Spin conditions in density-matrix bounds: BCS, (5e, 5o)

The model geometry is Cs, with these bond lengths in Å: B–C 1.52; C–S 1.55. Angle: S–C–B 155°. H is the Coulomb Hamiltonian of 5 electrons in the 5 natural orbitals of a ²A′ CASSCF/cc-pVDZ solution, with 11 inner orbitals (10 a′, 1 a″) kept full. This finite model is defined by its integrals in double precision, and its lower bounds say nothing about the continuum.

Orbitals (Cs labels; main atomic weights):
1 (a″): π(C–S); S 3p 57%, C 2p 39%
2 (a′): on B; B 2s 69%, B 2p 28%
3 (a′): mixed; C 2p 51%, S 3p 24%
4 (a″): mixed π; B 2p 57%, S 3p 25%
5 (a″): π*(B–C, C–S); C 2p 41%, B 2p 37%

The determinant Φ with occupations |22100⟩ and unpaired spins up lies at −459.9064 hartree. E is H's lowest doublet eigenvalue, in millihartree (mEh) from there, and −E will be called the correlation energy. How much does each way of imposing the spin tighten the lower bound, and can the bounds order the doublet and the quartet of this H?

Energy bounds are rounded outwards (lower ones down, upper ones up). The gaps and percentages that follow come from the printed numbers, and are rounded up where marked ≤.

⟨H⟩ is linear in the one- and two-electron density matrices (the moments), so its minimum under conditions that every state obeys is a lower bound, here certified in interval arithmetic. The minimizing moments are called the optimum. With annihilators a, occupations n = a†a and their total N, ⟨B†B⟩ ≥ 0 for any linear combination B of monomials aa (D), a†a† (Q) or a†a (G). For aaa (T1) or a†aa (T2), the three-electron terms cancel in ⟨B†B + BB†⟩ ≥ 0. T2′ is ⟨B†B + CC†⟩ ≥ 0, where C is of type a†aa and B adds single annihilators to it.

Full CI (36 ²A′ functions) gives a state Ψ with the leading weights |22100⟩ 0.900, |20120⟩ 0.023, |02111⟩ 0.021, |20111⟩ 0.021, |02120⟩ 0.017, |02102⟩ 0.0079 and occupations 1.901, 1.897, 1.000, 0.129, 0.074. Ψ proves E ≤ −50.193 and is numerically exact, so a lower bound's gap to that is its own slack. The lowest quartet (⁴A″, led by |21110⟩ 0.859, |21101⟩ 0.093) is at most 14.675 and the lowest sextet (⁶A″, led by |11111⟩ 1.00) is at most 200.5.

With only ⟨X(N − 5)⟩ = 0, for X = 1 or a†a, every spin is admitted. ⟨X(S_z − 1/2)⟩ = 0 admits every S ≥ 1/2. ⟨S²⟩ = 3/4 can also be put on spin-averaged moments. One can also fix ⟨S²⟩ together with any S_z of the doublet. In the top component, S_z = 1/2, which is Ψ's and has 3 ↑ and 2 ↓ electrons, ⟨S₋S₊⟩ = 3/4 − 1/2×3/2 = 0, so ⟨XS₊⟩ = 0 as well.

Lower bounds on E, with gaps over the correlation energy:
imposed | moments | DQG | DQG+T1 | DQG+T1+T2′ | seconds | ⟨S²⟩ at DQG
no spin | 106 | −53.46 (6.5%) | −50.609 (0.83%) | −50.217 (0.048%) | 0.08/0.1/0.4 | 0.96
S², averaged | 106 | −52.74 (5.1%) | −50.607 (0.82%) | −50.216 (0.046%) | 0.1/0.1/0.3 | 0.75
S_z = 1/2 alone | 249 | −50.958 (1.5%) | −50.272 (0.16%) | −50.196 (0.0060%) | 0.2/0.3/1.5 | 0.77
S², S_z = 1/2, S₊ | 249 | −50.818 (1.2%) | −50.261 (0.14%) | −50.195 (≤ 0.0040%) | 0.2/0.4/1.5 | 0.75

The top component closes 75% of the averaged DQG gap.

With S_z = 1/2 alone, the DQG optimum breaks ⟨XS₊⟩ = 0 for X = a†₄↓a₄↑.
term of XS₊ | Ψ | that optimum
a†₁↑a†₄↓a₄↑a₁↓ | 0.000 | 0.000
a†₂↑a†₄↓a₄↑a₂↓ | 0.000 | 0.002
a†₃↑a†₄↓a₄↑a₃↓ | 0.000 | 0.003
n₄↓ − n₄↑n₄↓ | 0.022 | 0.024
a†₄↓a†₅↑a₅↓a₄↑ | −0.021 | −0.018
sum | 0.001 (0 before rounding) | 0.011

Even in the top component, the DQG optimum violates T1, for example on orbitals 1 [π(C–S)], 2 [on B] and 5 [π*(B–C, C–S)]. For B = a₅↑a₂↓a₁↓ (braces are anticommutators), {B†, B} = n₁↓n₂↓n₅↑ + (1−n₁↓)(1−n₂↓)(1−n₅↑) = 1 − n₁↓ − n₂↓ − n₅↑ + n₁↓n₂↓ + n₁↓n₅↑ + n₂↓n₅↑ has the rounded mean 0.000 in Ψ, but −0.002 in that optimum. Alone, this inequality gives E ≥ −50.808, closing 1.6% of the gap.

There too, the DQG optimum violates T2, for example on orbitals 4 [mixed π] and 5 [π*(B–C, C–S)]. For B = a†₅↑a₅↓a₄↓, {B†, B} = n₄↓(1−n₅↑)n₅↓ + (1−n₄↓)n₅↑(1−n₅↓) = n₅↑ − n₄↓n₅↑ + n₄↓n₅↓ − n₅↑n₅↓ has the rounded mean 0.000 in Ψ, but −0.003 in that optimum. Alone, this inequality gives E ≥ −50.804, closing 2.2% of the gap.

With averaged moments, the DQG optimum violates T1, for example on orbitals 2 [on B] and 3 [mixed]. For B = a₃↓a₃↑a₂↑, {B†, B} = n₂↑n₃↑n₃↓ + (1−n₂↑)(1−n₃↑)(1−n₃↓) = 1 − n₂↑ − n₃↑ − n₃↓ + n₂↑n₃↑ + n₂↑n₃↓ + n₃↑n₃↓ has the rounded mean 0.000 in the averaged Ψ, but −0.008 in that optimum.

The quartet is bounded with averaged moments and ⟨S²⟩ = 15/4. With the top component's bounds and the two trial energies, that encloses its height above the doublet.
conditions | quartet ≥ | at least | at most
DQG | 5.41 | 5.41 − (−50.193) = 55.603 | 14.675 − (−50.818) = 65.493
DQG+T1 | 14.275 | 14.275 − (−50.193) = 64.468 | 14.675 − (−50.261) = 64.936
DQG+T1+T2′ | 14.647 | 14.647 − (−50.193) = 64.840 | 14.675 − (−50.195) = 64.870
DQG proves that the doublet is the lower of the two in these orbitals, and the last rung pins the splitting to a width of 0.030, or 0.046% of the trial energies' difference.